Magnetization curves of an Ising model on the maple-leaf lattice, with J₁, J₁′, J₁″ and J₂″

The infinite maple-leaf lattice consists of the integer points (x, y) with x + 3y not divisible by 7, with metric R² = x² + xy + y². Each site has a spin σ = ±1, and H = Σ J σᵢσⱼ, counting each pair once, with couplings labelled by symmetry class.

class | R² | example | pairs per site
1 | 1 | (1,0) to (2,0) | 1
1′ | 1 | (1,0) to (0,1) | 1
1″ | 1 | (0,1) to (1,1) | 1/2
2″ | 3 | (1,0) to (0,2) | 1/2

Bound the least energy per site E₀ at each magnetization M from 0 to 1, for (J₁, J₁′, J₁″, J₂″) = (5, 5, −2, 2), (10, −9, 8, 5), (12, 8, 11, −5), (4, 1, 3, 1) and (8, 5, 6, 3).

With spatial averages M = ⟨σ⟩ and C = ⟨σᵢσⱼ⟩, the energy per site is E = J₁C₁ + J₁′C₁′ + (1/2)J₁″C₁″ + (1/2)J₂″C₂″. An inequality that holds in every state of a small cluster can be averaged over all the cluster's symmetry images. That makes it a linear constraint on these moments in any configuration, periodic or not. Below, a, b, c, … are the values on a cluster's sites, in order, and brackets give the classes of their pairs. Coexisting domains of two structures attain the chord between their points (M, E). Kanamori's method proves a chord to be E₀ by writing E minus the chord as a sum of nonnegative terms.

For (5, 5, −2, 2), E = 5C₁ + 5C₁′ − C₁″ + C₂″. A search of periodic cells suggests these structures, with moments (M, C₁, C₁′, C₁″, C₂″):
I: σ = −1 only where 2x − y ≡ 1, 2, 5, 6, 10, 11 mod 14 (12-site cell); (0, −1/3, −1, 1/3, 1/3); E = −20/3
II: σ = −1 only where x − 4y ≡ 1, 3, 4, 6, 12, 16 mod 21 (18-site cell); (1/3, −1/3, −1/3, 1, −1/3); E = −14/3
III: σ = +1 everywhere; (1, 1, 1, 1, 1); E = 10

On the pair a (1,0), b (0,1) [in class 1′], L₁ = ⟨(1−a)(1−b)⟩ = 1 − 2M + C₁′ ≥ 0.
On the equilateral triangle a (1,0), b (0,1), c (1,1) [ac in class 1; ab in 1′; bc in 1″], ⟨(a+b−c)²⟩ = 3 − 2C₁ + 2C₁′ − 2C₁″ ≥ 1, as the sum is odd, so L₂ = 1 − C₁ + C₁′ − C₁″ ≥ 0.
On (1,0), (0,1), (0,2) [bc in 1; ab in 1′; ac in 2″], (a+b+c)² ≥ 1 gives L₃ = 1 + C₁ + C₁′ + C₂″ ≥ 0.
On (1,0), (2,0), (1,1) [all pairs in class 1], (a+b+c)² ≥ 1 gives L₄ = 1 + 3C₁ ≥ 0.
Chord I–II is exact, as E − (6M − 20/3) = 3L₁ + L₂ + L₃ + (5/3)L₄ ≥ 0.
On (1,0), (0,2) [in class 2″], L₅ = ⟨(1−a)(1−b)⟩ = 1 − 2M + C₂″ ≥ 0.
On (1,0), (2,0) [in class 1], L₆ = ⟨(1−a)(1−b)⟩ = 1 − 2M + C₁ ≥ 0.
Chord II–III is exact, as E − (22M − 12) = 5L₁ + L₅ + 5L₆ + (1 − C₁″) ≥ 0.

So in a field, with energy E − hM, M = 0 for 0 < h < 6, M = 1/3 for 6 < h < 22 and M = 1 for h > 22. A linear program at fixed M also bounds E₀, starting from the range that the one-site moment leaves each term alone (Fréchet's inequalities). The table gives its bound at the M of I and II as larger clusters are admitted, and the worst gap there, relative to the 20/3 by which I beats a random arrangement with the same M, which has E = 0.

M | 0 | 1/3 | gap
each term alone (Fréchet) | −12 | −14/3 | 80%
plus L on ≤ 3 sites | −20/3 | −14/3 | 0

For (10, −9, 8, 5), E = 10C₁ − 9C₁′ + 4C₁″ + (5/2)C₂″. The candidates are:
IV: σ = −1 only where 2x − y ≡ 1, 2, 3, 11, 12, 13 mod 14 (12-site cell); (0, −1/3, 1, −1/3, −1/3); E = −29/2
V: σ = −1 only where x − 4y ≡ 1, 4, 5, 16, 17, 20 mod 21 (18-site cell); (1/3, −1/3, 1, −1/3, −1/3); E = −29/2
III: M = 1, E = 15/2

On the sites of L₃, (a−b+c)² ≥ 1 gives L₇ = 1 − C₁ − C₁′ + C₂″ ≥ 0.
On the sites of L₂, (b+c−a)² ≥ 1 gives L₈ = 1 − C₁ − C₁′ + C₁″ ≥ 0.
Chord IV–V is exact, as E + 29/2 = (11/2)L₄ + (5/2)L₇ + 4L₈ + (5/2)(1 − C₁′) ≥ 0.
Chord V–III is exact, as E − (33M − 51/2) = (5/2)L₅ + 14L₆ + 4L₈ + 5(1 − C₁′) ≥ 0.
So M = 1/3 for 0 < h < 33 and M = 1 for h > 33.

For (12, 8, 11, −5), E = 12C₁ + 8C₁′ + (11/2)C₁″ − (5/2)C₂″. The candidates are:
VI: σ = +1 only where x − y ≡ 0 mod 3 (18-site cell); (−1/3, −1/3, −1/3, −1/3, 1); E = −11
VII: σ = −1 only where x − y ≡ 0 mod 3 (18-site cell); (1/3, −1/3, −1/3, −1/3, 1); E = −11
III: M = 1, E = 23

On the sites of L₃, (a+b−c)² ≥ 1 gives L₉ = 1 − C₁ + C₁′ − C₂″ ≥ 0.
On the sites of L₂, (a+b+c)² ≥ 1 gives L₁₀ = 1 + C₁ + C₁′ + C₁″ ≥ 0.
Chord VI–VII is exact, as E + 11 = 3L₄ + (5/2)L₉ + (11/2)L₁₀ ≥ 0.
On (0,1), (1,1) [in class 1″], L₁₁ = ⟨(1−a)(1−b)⟩ = 1 − 2M + C₁″ ≥ 0.
Chord VII–III is exact, as E − (51M − 28) = 8L₁ + 12L₆ + (11/2)L₁₁ + (5/2)(1 − C₂″) ≥ 0.
So M = 1/3 for 0 < h < 51 and M = 1 for h > 51.

For (4, 1, 3, 1), E = 4C₁ + C₁′ + (3/2)C₁″ + (1/2)C₂″. The candidates are:
VIII: σ = −1 only where 2x − y ≡ 1, 3, 5 mod 7 (6-site cell); (0, −1/3, 1/3, −1, −1); E = −3
IX: σ = −1 only where 2x − y ≡ 4, 6 mod 7 (6-site cell); (1/3, −1/3, 1/3, −1/3, −1/3); E = −5/3
X: σ = −1 only where 2x − y ≡ 2, 6, 11 mod 14 (12-site cell); (1/2, 0, 0, 0, 0); E = 0
III: M = 1, E = 7

On the rhombus a (1,0), b (0,1), c (1,1), d (0,2) [ac, bd in 1; ab, cd in 1′; bc in 1″; ad in 2″], ⟨(a+b+c+d−1)²⟩ = 5 − 8M + 4C₁ + 4C₁′ + 2C₁″ + 2C₂″ ≥ 1, so L₁₂ = 2 − 4M + 2C₁ + 2C₁′ + C₁″ + C₂″ ≥ 0.
Chord VIII–IX is exact, as E − (4M − 3) = L₄ + L₁₁ + (1/2)L₁₂ ≥ 0.
Chord IX–X is exact, as E − (10M − 5) = 3L₆ + L₁₁ + (1/2)L₁₂ ≥ 0.
Chord X–III is exact, as E − (14M − 7) = L₁ + (1/2)L₅ + 4L₆ + (3/2)L₁₁ ≥ 0.
So M = 0 for 0 < h < 4, M = 1/3 for 4 < h < 10, M = 1/2 for 10 < h < 14 and M = 1 for h > 14. At M = 0 the linear program's bound, with Fréchet's inequalities always kept, drops from −3 to −5 without L₄. No other single L matters there.

For (8, 5, 6, 3), E = 8C₁ + 5C₁′ + 3C₁″ + (3/2)C₂″. The candidates are:
I: M = 0, E = −37/6
VII: M = 1/3, E = −23/6
X: M = 1/2, E = 0
III: M = 1, E = 35/2

Chord I–VII is exact, as E − (7M − 37/6) = (7/6)L₄ + (1/4)L₉ + (5/4)L₁₀ + (7/4)L₁₂ ≥ 0.
Chord VII–X is exact, as E − (23M − 23/2) = 2L₁ + 5L₆ + (3/2)L₁₁ + (3/2)L₁₂ ≥ 0.
Chord X–III is exact, as E − (35M − 35/2) = 5L₁ + (3/2)L₅ + 8L₆ + 3L₁₁ ≥ 0.
So M = 0 for 0 < h < 7, M = 1/3 for 7 < h < 23, M = 1/2 for 23 < h < 35 and M = 1 for h > 35. At M = 0 the linear program's bound drops from −37/6 to −17/2 without L₄ and −131/18 without L₁₀. No other single L matters there.

The searches whose results were kept took 0.01 s, with candidate clusters and inequalities already listed.